The one-dimensional soft-Coulomb model of [He–He–H–He]³⁺

Four electrons on a continuous line repel by w(r) = 1/√(r² + 1), in atomic units. Fixed nuclei of charges 2, 2, 1 and 2 at x = −4.25, −1.25, 1.25 and 4.25 attract each with v(x) = −2/√((x + 4.25)² + 1) − 2/√((x + 1.25)² + 1) − 1/√((x − 1.25)² + 1) − 2/√((x − 4.25)² + 1). E is the lowest triplet. Nuclear repulsion is not included.

Bounds, including those on v and orbital energies, are rounded outwards (lower ones down, upper ones up). Gaps come from the printed numbers.

Cutting the line at ±11 with Neumann conditions can only lower E, and v ≥ −0.710 outside. With one, two, three or four electrons out there, their repulsion dropped and the rest bounded as below, the energy is at least −7.414 − 0.710 = −8.124, −5.323 − 2 × 0.710 = −6.743, −2.948 − 3 × 0.710 = −5.078 or −4 × 0.710 = −2.840. So a lower bound for |x| < 11 holds on the whole line, up to −8.124.

At the nuclei, v(−4.25) = −2 − 2/√10 − 1/√31.25 − 2/√73.25 = −3.045, v(−1.25) = −2/√10 − 2 − 1/√7.25 − 2/√31.25 = −3.362, v(1.25) = −2/√31.25 − 2/√7.25 − 1 − 2/√10 = −2.733 and v(4.25) = −2/√73.25 − 2/√31.25 − 1/√10 − 2 = −2.908. Inside the cuts, orbitals 1 to 5 have energies of at least −2.948, −2.613, −2.496, −2.279, −1.916. Dropping w gives E ≥ −2 × 2.948 − 2.613 − 2.496 = −11.005.

A preliminary trial state gives E ≤ −8.99. Bazley's inequality w ≥ P[P(w + c)⁻¹P]⁻¹P − c holds for any projection P and shift c > 0. If P keeps the orbital products with energy under the cutoff −8.99 + 6c, all others stay at or above −8.99, and a finite matrix gives the bound. Projected singly, the pairs in the orbitals (1,1,2,3), even or odd under exchange, would trade means for harmonic means:
pair | number | ⟨w⟩ | 1/⟨1/(w + 0.02)⟩ − 0.02
(1,1) even | 1 | 0.676 | 0.579
(1,2) odd | 1.5 | 0.451 − 0.091 ≈ 0.360 | 0.311
(1,2) even | 0.5 | 0.451 + 0.091 ≈ 0.542 | 0.430
(1,3) odd | 1.5 | 0.283 − 0.025 ≈ 0.258 | 0.222
(1,3) even | 0.5 | 0.283 + 0.025 ≈ 0.308 | 0.229
(2,3) odd | 1 | 0.313 − 0.113 ≈ 0.200 | 0.165
First order is about −11.005 + 0.676 + 1.5 × 0.360 + 0.5 × 0.542 + 1.5 × 0.258 + 0.5 × 0.308 + 0.200 ≈ −8.777. The cutoff −8.87 keeps 116 triplets and gives −9.015. The best trial state's main configurations in the first eight orbitals have these uncertified weights.
orbitals | energy | in that matrix's lowest state | in the best trial state
(1,1,2,3) | −2 × 2.948 − 2.613 − 2.496 = −11.005 | 0.7052 | 0.6967
(1,1,2,4) | −2 × 2.948 − 2.613 − 2.279 = −10.788 | 0.0939 | 0.0940
(1,2,3,4) | −2.948 − 2.613 − 2.496 − 2.279 = −10.336 | 0.0601 | 0.0652
(1,1,3,4) | −2 × 2.948 − 2.496 − 2.279 = −10.671 | 0.0522 | 0.0491
(1,1,2,5) | −2 × 2.948 − 2.613 − 1.916 = −10.425 | 0.0265 | 0.0265
(1,1,3,5) | −2 × 2.948 − 2.496 − 1.916 = −10.308 | 0.0172 | 0.0179
(1,2,3,3) | −2.948 − 2.613 − 2 × 2.496 = −10.553 | 0.0122 | 0.0136
all others | – | 0.0327 | 0.0370

Rayleigh–Ritz with walls at ±11 gives upper bounds, and gaps are relative to w's effect, 2.00.
c | cutoff | Neumann states | lower | upper | gap | time
0.02 | −8.87 | 116 | −9.015 | −9.000 | 0.75% | 80 ms
0.15 | −8.09 | 319 | −9.0075 | −9.0023 | 0.26% | 0.15 s
0.3 | −7.19 | 793 | −9.0052 | −9.0031 | 0.11% | 0.41 s
So −9.0052 ≤ E ≤ −9.0031. The trial state has ⟨Σw⟩ ≈ 1.84 and largest natural occupations 1.951, 1.001, 0.997, 0.044, with 1.085, 1.431, 0.546 and 0.938 electrons nearest to x = −4.25, −1.25, 1.25 and 4.25.

Moving the four nuclei gives:
spacings | nuclear repulsion | that plus E
2, 1.5, 2 | 2w(1.5) + 6w(2) + 6w(3.5) + 4w(5.5) = 6.1566 | [−4.5235, −4.5200]
2.5, 2, 2.5 | 2w(2) + 6w(2.5) + 6w(4.5) + 4w(7) = 4.9900 | [−4.7451, −4.7425]
3, 2.5, 3 | 2w(2.5) + 6w(3) + 6w(5.5) + 4w(8.5) = 4.18083 | [−4.8244, −4.8222]
3.5, 3, 3.5 | 2w(3) + 6w(3.5) + 6w(6.5) + 4w(10) = 3.5911 | [−4.8571, −4.8535]
4.5, 4, 4.5 | 2w(4) + 6w(4.5) + 6w(8.5) + 4w(13) = 2.7945 | [−4.8901, −4.8843]
The total falls at each step outwards.